A correlation in the Blume–Capel model on the medial bow-tie lattice

The infinite medial bow-tie lattice has sites A to E in each cell (x,y). The bonds are A–B, A–C, A–D(0,−1), A–E(0,−1), B–C, B–C(−1,0), B–D, C–E, D–E, D–E(−1,0) and their translates, where a bare letter means cell 0. Each site has a spin σ = +1, 0 or −1. The Boltzmann weight has a factor (1/2)^(σᵢσⱼ) for each bond and (1/6)^(σᵢ²) for each site. Bound ⟨σᵢσⱼ⟩ on sites C and E, averaged over the lattice's symmetries, in any periodic Gibbs state.

Bounds are rounded outwards (lower ones down, upper ones up), and the gaps between them come from the printed numbers.

Averaging over lattice symmetries and reversing all spins keeps a state Gibbs. In a Gibbs state any finite set of free sites has Boltzmann probabilities given its boundary (the Dobrushin–Lanford–Ruelle equations), but the boundary's distribution is unknown. So any quantity's average lies between its least and greatest conditional mean, and terms that average to zero by symmetry may be added to it first. The tables give these conditional means, with one boundary state for each distinct row of means, and in each ⟨X⟩ is the wanted average.

Let site 0 = B be free, with the boundary 1 = A, 2 = C, 3 = C(−1,0), 4 = D. Take X = σ₀σ₄, Y = σ₀², V = (σ₂² + σ₃² + σ₄²)/3 and W = σ₄². By symmetry ⟨Y⟩ = ⟨V⟩ and ⟨Y⟩ = ⟨W⟩.
boundary | odds +:0:− | X | Y | V | W | X − (13/12)(Y − V) − (8/41)(Y − W) | X + (9/14)(Y − V) − (4/17)(Y − W)
++++ | 1:96:256 | −0.7224 | 257/353 | 1 | 1 | −0.375 | −0.833
+++0 | 1:48:64 | 0 | 65/113 | 2/3 | 0 | −0.013 | −0.194
+++− | 1:24:16 | 15/41 | 17/41 | 1 | 1 | 1.114 | 621/4879
++0+ | 1:48:64 | −63/113 | 65/113 | 2/3 | 1 | −0.376 | −0.516
++00 | 1:24:16 | 0 | 17/41 | 1/3 | 0 | −0.169 | −0.045
++0− | 1:12:4 | 3/17 | 5/17 | 2/3 | 1 | 0.718 | 0.103
++−+ | 1:24:16 | −15/41 | 17/41 | 1 | 1 | 0.383 | −0.604
++−0 | 1:12:4 | 0 | 5/17 | 2/3 | 0 | 0.346 | −0.309
++−− | 1:6:1 | 0 | 1/4 | 1 | 1 | 0.959 | −0.306
+00+ | 1:24:16 | −15/41 | 17/41 | 1/3 | 1 | −0.340 | −0.176
+000 | 1:12:4 | 0 | 5/17 | 0 | 0 | −185/492 | 0.120
+00− | 1:6:1 | 0 | 1/4 | 1/3 | 1 | 0.237 | 0.123
+0−+ | 1:12:4 | −3/17 | 5/17 | 2/3 | 1 | 0.365 | −0.250
+0−0 | 1:6:1 | 0 | 1/4 | 1/3 | 0 | 0.041 | −0.112
0+++ | 1:48:64 | −63/113 | 65/113 | 1 | 1 | −0.014 | −0.731
0++0 | 1:24:16 | 0 | 17/41 | 2/3 | 0 | 0.192 | −0.260
0++− | 1:12:4 | 3/17 | 5/17 | 1 | 1 | 1.079 | −0.111
0+0+ | 1:24:16 | −15/41 | 17/41 | 2/3 | 1 | 0.021 | −0.390
0+00 | 1:12:4 | 0 | 5/17 | 1/3 | 0 | −0.015 | −0.094
0+0− | 1:6:1 | 0 | 1/4 | 2/3 | 1 | 0.598 | −0.091
0+−+ | 1:12:4 | −3/17 | 5/17 | 1 | 1 | 0.726 | −0.464
0+−0 | 1:6:1 | 0 | 1/4 | 2/3 | 0 | 0.403 | −0.327
000+ | 1:12:4 | −3/17 | 5/17 | 1/3 | 1 | 0.004 | −0.036
0000 | 1:6:1 | 0 | 1/4 | 0 | 0 | −0.320 | 0.102
X − (13/12)(Y − V) − (8/41)(Y − W) is least at +000, so ⟨X⟩ ≥ −185/492. X + (9/14)(Y − V) − (4/17)(Y − W) is greatest at +++−, so ⟨X⟩ ≤ 621/4879.

Using every such identity gives a linear program for the boundary states' probabilities. Each row below adds one set of free sites, which replaces any that it contains. Gaps are relative to |⟨σᵢσⱼ⟩|, which is 0.0635 at the last row's midpoint.
region added | unknowns | ⟨σᵢσⱼ⟩ ≥ | ⟨σᵢσⱼ⟩ ≤ | gap | time
each single site | 58 | −0.204 | 0.052 | 403% | 0.02 s
B, C | 87 | −0.158 | 0.016 | 274% | 0.01 s
A, B | 192 | −0.144 | 0.009 | 241% | 0.04 s
B, D | 388 | −0.096 | −0.032 | 101% | 0.1 s
B, C, D | 487 | −0.081 | −0.046 | 55% | 0.4 s
A, B, C | 561 | −0.079 | −0.047 | 50% | 0.9 s
B, C, D, E | 312 | −0.079 | −0.047 | 50% | 0.2 s
B(0,−1), C(0,−1), D(0,−1), E(0,−1), A | 574 | −0.072 | −0.055 | 27% | 2 s

In row 6, the range is [−0.393, 0.072] from one region and its own symmetries alone, [−0.116, −0.021] with identities between single sites and [−0.081, −0.045] with those between pairs. The largest shifts, in total variation, that each neighbour alone can cause in a site's distribution sum to as much as 4×0.335 = 1.34, so Dobrushin's criterion does not apply. With the weight (1/2)^(σᵢσⱼ) changed to w^(σᵢσⱼ), row 6 gives [−0.778, −0.247] at w = 1/5, [−0.269, −0.106] at w = 1/3, [−0.034, −0.024] at w = 2/3 and [−0.016, −0.013] at w = 4/5.